Weighted cluster bounds for the attractive Hubbard model on the zigzag ladder at n = 1

Spin-½ electrons move on an infinite one-dimensional lattice. The bonds are of two types:
  α (first neighbours): j–(j+1), with t = 1
  β (second neighbours): j–(j+2), with t = −1
Each site has four bonds.

  H = −Σ_bonds t T_ij + Σ_sites U d_i,

with T_ij = Σ_σ (c†_iσ c_jσ + h.c.), n_i = n_i↑ + n_i↓ and d_i = n_i↑ n_i↓. Here U = −2. There is n = 1 electron per site, and e is the ground-state energy per site. How well do clusters of 2 to 8 sites, and stars, bound e from below?

Bounds are rounded outwards (lower ones down, upper ones up), and levels are rounded down unless marked “about”. Unless stated otherwise, gaps and percentages come from the printed numbers.

Single bonds. Sharing each site's terms equally among its bonds writes H as a sum of two-site operators h.
  α, 1 per cell: h = −T_12 − 0.5(d_1 + d_2). Its covalent and even ionic singlets form [[0, −2], [−2, −0.5]]. With N = 0 to 4 electrons the lowest levels are 0, −1, −0.25 − 0.25√65 ≥ −2.2656, −1.5 and −1.
  β, 1 per cell: h = T_12 − 0.5(d_1 + d_2). Its covalent and even ionic singlets form [[0, 2], [2, −0.5]]. The levels are 0, −1, −0.25 − 0.25√65 ≥ −2.2656, −1.5 and −1.
The minima add, so e ≥ −2.2656 − 2.2656 = −4.5312.

Stars. Give each site its own terms, with μ = −1, and half of each of its bonds. Its neighbours then enter through a single orbital 2, with hopping ½√(Σt²).
  Σt² = 4 × 1², so h = −T_12 − 2 d_1 + n_1, with lowest levels 0, 0.5 − 0.5√5 ≥ −0.6181, 0.5 − 0.5√17 ≥ −1.5616, 0.5 − 0.5√5 ≥ −0.6181 and 0 for N = 0 to 4.
So e ≥ −1.5616 − 1 = −2.5616.

Upper bounds come from trial states. Uncorrelated sites, filled at random so as to minimize just the on-site terms, have energy −1. A BCS state (on-site pair amplitudes up to 0.20) gives e ≤ −2.1091. Matrix-product states of bond dimension 16, 40 and 100 give e ≤ −2.0941, −2.1291 and −2.1435. A gap is the distance from a lower bound to −2.1435, relative to the energy −1 + 2.1435 = 1.1435 gained over the uncorrelated sites.

Anderson's clusters. Averaging a ground state over the lattice's symmetries keeps its energy and gives equivalent terms equal means. So if a cluster operator h has the same total coefficient, for each type of term, as one cell of H − μ Σ n_i, then e − μ = ⟨h⟩, which is at least the lowest level λ of h over all sectors of particle number and Sᶻ. Each bound has its own best μ, and a cluster's means refer to a mixture of the lowest states of h with the right density. The table gives the lower bound on e when each total is shared equally, and when the shares are optimized.
row | sites | shape | bonds | largest sector | equal weights | optimized | gap | seconds
(a) | 0 1 2 | triangle | 2α 1β | 9 | −3.0130 | −2.8433 | 61% | <0.1
(b) | 0 1 2 3 | two triangles | 3α 2β | 36 | −2.7558 | −2.6132 | 41% | 0.1
(c) | 0 1 2 3 4 | three triangles | 4α 3β | 100 | −2.5069 | −2.3988 | 22% | 0.2
(d) | 0 1 2 3 4 5 | four triangles | 5α 4β | 400 | −2.4372 | −2.3336 | 17% | 0.5
(e) | 0 1 2 3 4 5 6 | five triangles | 6α 5β | 1225 | −2.3624 | −2.2790 | 12% | 1
(f) | 0 1 2 3 4 5 6 7 | six triangles | 7α 6β | 4900 | −2.3798 | −2.2645 | 11% | 11
With equal weights (f) loses to some smaller cluster. Optimized, (d) with 6 sites beats every equal-weight row.

Number the sites as listed, from 1. Row (a) has bonds α 12 23, β 13. Its optimized weights, at μ = −2.81, round to
  h = −(T_12 + T_23)/2 + T_13 − 2.05(d_1 + d_3)/2 + 0.05 d_2 + 2.58(n_1 + n_3)/2 + 0.23 n_2.
With 0, 1, 2, … electrons the lowest levels are about 0.000, 0.011, −0.031, −0.032, −0.037, 1.99, 3.62. The proved minimum gives e ≥ −0.0369 − 2.81 = −2.8469. A separate certificate, not shown, has less rounded coefficients, and its own minimum over all particle numbers gives −2.8433.

Row (c) has bonds α 12 23 34 45, β 13 24 35. Its optimized weights, at μ = −1.12, round to
  h = −0.29(T_12 + T_45)/2 − 0.71(T_23 + T_34)/2 + 0.68(T_13 + T_35)/2 + 0.32 T_24 + 0.11(d_1 + d_5)/2 − 0.76(d_2 + d_4)/2 − 1.35 d_3 − 0.2(n_1 + n_5)/2 + 0.51(n_2 + n_4)/2 + 0.81 n_3.
The levels are about 0.00, −0.31, −0.75, −0.98, −1.278, −1.276, −1.279, −1.279, −1.271, −0.41, 0.24. The proved minimum gives e ≥ −1.2794 − 1.12 = −2.3994. A separate certificate with less rounded coefficients gives −2.3988.

Row (d) has bonds α 12 23 34 45 56, β 13 24 35 46. Its optimized weights, at μ = −1.43, round to
  h = −0.19(T_12 + T_56)/2 − 0.51(T_23 + T_45)/2 − 0.3 T_34 + 0.41(T_13 + T_46)/2 + 0.59(T_24 + T_35)/2 + 0.01(d_1 + d_6)/2 − 0.29(d_2 + d_5)/2 − 1.72(d_3 + d_4)/2 + 0.1(n_1 + n_6)/2 + 0.16(n_2 + n_5)/2 + 1.17(n_3 + n_4)/2.
The levels are about 0.00, −0.20, −0.50, −0.65, −0.898, −0.901, −0.904, −0.896, −0.902, −0.72, −0.54, 0.24, 0.86. The proved minimum gives e ≥ −0.9044 − 1.43 = −2.3344. A separate certificate with less rounded coefficients gives −2.3336.

Row (e) has bonds α 12 23 34 45 56 67, β 13 24 35 46 57. In its certificate, at μ = −1.59, h is the sum over rows of the coefficient times the average of the operators.
operators | equal share | mean at equal shares (uncertified) | optimized coefficient, rounded
T_ij on α bonds, total −1:
  T_12, T_67 | 1/3 | 0.97 | −0.13
  T_23, T_56 | 1/3 | 0.65 | −0.35
  T_34, T_45 | 1/3 | 0.45 | −0.52
T_ij on β bonds, total 1:
  T_13, T_57 | 2/5 | −1.08 | 0.31
  T_24, T_46 | 2/5 | −1.04 | 0.38
  T_35 | 1/5 | −0.93 | 0.31
d_i, total −2:
  d_1, d_7 | 2/7 | 0.23 | −0.03
  d_2, d_6 | 2/7 | 0.42 | −0.22
  d_3, d_5 | 2/7 | 0.37 | −1.17
  d_4 | 1/7 | 0.20 | −0.58
n_i, total 1.59:
  n_1, n_7 | 2/7 | 0.80 | 0.07
  n_2, n_6 | 2/7 | 1.20 | 0.26
  n_3, n_5 | 2/7 | 1.11 | 0.83
  n_4 | 1/7 | 0.79 | 0.43
The levels are about 0.00, −0.11, −0.38, −0.48, −0.671, −0.672, −0.688, −0.678, −0.690, −0.61, −0.57, −0.34, −0.15, 0.59, 1.18. The proved minimum gives e ≥ −0.6903 − 1.59 = −2.2803. A separate certificate with less rounded coefficients gives −2.2790. Equal weights let ⟨T_12⟩ exceed ⟨T_34⟩ by 0.52, and the optimum brings both to about 0.61.

Reweighting (e) gains 0.0834, or 38% of its gap at equal weights. By the unrounded bounds of separate runs, reweighting only T_ij gives 34% of that gain, only n_i gives 20% and only d_i gives 19%. Reweighting all but T_ij gives 27%, all but n_i gives 48% and all but d_i gives 60%.

The gap 0.1355 of (e) splits among the terms of H by the difference of their uncertified means:
term | coefficient per site | mean in the bound | in the best trial state | part of the gap
T_ij on α bonds | −1 | 0.6113 | 0.6331 | −0.0218
T_ij on β bonds | 1 | −1.0433 | −0.8762 | 0.1671
d_i | −2 | 0.3122 | 0.3171 | −0.0098

Result: −2.2645 ≤ e ≤ −2.1435, a gap of 11%. The lower bound comes from row (f), by a separate certificate that is not shown. The best mean-field energy found, −2.1091, is too high by 0.0344 to 0.1554.